Cutting a C₁₂H₁₂ anion with one pentagon into fragments: lower bounds in the extended Hubbard model

The neutral parent is C₁₂H₁₂, with the SMILES [CH2]C([CH2])=CC=C1C=CC(C=C)=C1. Its 12 carbons, numbered in that order, have one π orbital each, and the 12 bonds are 1–2–3, 4–5–…–11, 2–4, 6–12 and 9–12. The Hamiltonian is H = −t Σ hᵢⱼ + U Σ nᵢ↑nᵢ↓ + V Σ (nᵢ − 1)(nⱼ − 1), where hᵢⱼ = Σσ (c†ᵢσ cⱼσ + h.c.) hops along a bond. Here t = 1, U = 12 and V = 1.5 on the bonds, so energies are in units of t.

We bound E₀, the lowest energy of this finite lattice model with 13 π electrons, using interacting pieces of at most five atoms.

Bounds are rounded outwards (lower ones down, upper ones up). Gaps and percentages come from the printed numbers.

From above, the best determinant found gives 8.575 and a Lanczos vector of spin 1/2 over 731,808 determinants gives E₀ ≤ 6.994, with a hopping energy of −7.52. For a lower bound, put xᵢ = nᵢ − 1 and qᵢ = xᵢ²/2. Since Σxᵢ = 1, the on-site terms equal 12Σqᵢ + 6, and any multiple μ(Σxᵢ − 1) can be subtracted. If H is cut into pieces, E₀ is at least the sum of their lowest eigenvalues, each taken over all electron numbers N and spins S (Anderson's bound).

Start with the bonds. Each term is shared equally among those of the 12 pieces that contain it. Here μ = 5.4, which leaves a constant of 11.4. Like pieces share a row.

piece | how many | N, S | energy ≥
−h₁₂ + 12q₁ + 4q₂ − 5.4x₁ − 1.8x₂ + 1.5x₁x₂ | 2 | 2, 0 | −0.735
−h₂₄ + 4q₂ + 6q₄ − 1.8x₂ − 2.7x₄ + 1.5x₂x₄ | 7 | 2, 0 | −0.940
−h₄₅ + 6(q₄ + q₅) − 2.7(x₄ + x₅) + 1.5x₄x₅ | 2 | 2, 0 | −0.761
−h₁₀,₁₁ + 6q₁₀ + 12q₁₁ − 2.7x₁₀ − 5.4x₁₁ + 1.5x₁₀x₁₁ | 1 | 3, 1/2 | −0.562

So E₀ ≥ 11.4 − 2×0.735 − 7×0.940 − 2×0.761 − 0.562 = 1.266. The pieces' ground states disagree: ⟨q₁₀⟩ is 0.093 in {9, 10} but 0.287 in {10, 11} (the symmetry-averaged trial state has 0.046). Moving a little of a term to the piece where it contributes the higher energy raises the sum.

The next table tunes the shares, then adds a free-electron piece that spans the whole graph (its minimum is −Σ|one-electron levels|), and then lets overlapping pieces trade terms Sᵢ·Sⱼ, xᵢxⱼ and longer hops that cancel in the sum. Each entry has its own tuned μ. A piece that lies inside a larger one is dropped. A linking piece is a bond that those rings miss, with its neighbours if that makes at most six.

pieces | how many | atoms in each | equal | tuned | free piece | trades | gap/hopping energy | seconds
bonds | 12 | 2 | 1.276 | 1.393 | 2.091 | 2.091 | 65% | 1.0
stars (an atom and its neighbours) | 9 | 3–4 | 5.299 | 6.037 | 6.037 | 6.046 | 13% | 1.6
connected triples | 15 | 3 | 4.548 | 5.260 | 5.260 | 5.270 | 23% | 2.5
pentagons with linking pieces | 5 | 4–5 | 5.739 | 6.606 | 6.606 | 6.667 | 4.3% | 4.8
connected sets of four | 19 | 4 | 5.211 | 6.204 | 6.204 | 6.331 | 8.8% | 12
bonds with all their neighbours | 9 | 4–5 | 5.497 | 6.586 | 6.586 | 6.651 | 4.6% | 9.7

For the pentagons with linking pieces, the three steps remove 69%, 0% and 5% of the equal shares' gap.

Here is a whole certificate on the pentagons with linking pieces, with the shares from the column “tuned” rounded. Here μ = 4.25, which leaves a constant of 10.25. One piece is left with no terms. A piece's slack is its mean in the trial state less its bound.

piece | copies | N, S | energy ≥ | slack
−(h₁₂ + h₂₃ + h₂₄) − 0.6h₄₅ + 12(q₁ + q₂ + q₃) + 8.85q₄ + 3.4q₅ − 4.25(x₁ + x₂ + x₃) − 3.1x₄ − 1.5x₅ + 1.5(x₁x₂ + x₂x₃ + x₂x₄) + 0.1x₄x₅ | 1 | 6, 1 | −0.983 | 0.052
−0.4h₄₅ − h₅₆ − 0.5h₆₇ − 0.7h₆,₁₂ + 3.15q₄ + 8.6q₅ + 8.85q₆ + 2.55q₇ + 3.95q₁₂ − 1.15x₄ − 2.75x₅ − 3.4x₆ − 0.95x₇ − 1.5x₁₂ + 1.4x₄x₅ + 1.5x₅x₆ + x₆x₇ + 1.05x₆x₁₂ | 1 | 6, 0 | −0.924 | 0.180
−0.5h₆₇ − 0.3h₆,₁₂ − h₇₈ − 0.6h₈₉ − 0.35h₉,₁₂ + 3.15q₆ + 9.45q₇ + 9.75q₈ + 3.9q₉ + 4.05q₁₂ − 0.85x₆ − 3.3x₇ − 3.5x₈ − 1.2x₉ − 1.25x₁₂ + 0.5x₆x₇ + 0.45x₆x₁₂ + 1.5x₇x₈ + 0.55(x₈x₉ + x₉x₁₂) | 1 | 5, 1/2 | −0.795 | 0.087
−0.4h₈₉ − (h₉,₁₀ + h₁₀,₁₁) − 0.65h₉,₁₂ + 2.25q₈ + 8.1q₉ + 12(q₁₀ + q₁₁) + 4q₁₂ − 0.75x₈ − 3.05x₉ − 4.25(x₁₀ + x₁₁) − 1.5x₁₂ + 0.95(x₈x₉ + x₉x₁₂) + 1.5(x₉x₁₀ + x₁₀x₁₁) | 1 | 5, 1/2 | −0.972 | 0.099

So E₀ ≥ 10.25 − 0.983 − 0.924 − 0.795 − 0.972 = 6.576. The slacks add up to 0.418, which is this certificate's gap, and 43% of that lies in the piece on {4, 5, 6, 7, 12}. The best entry in the table of all the cuts gives 6.667 ≤ E₀ ≤ 6.994.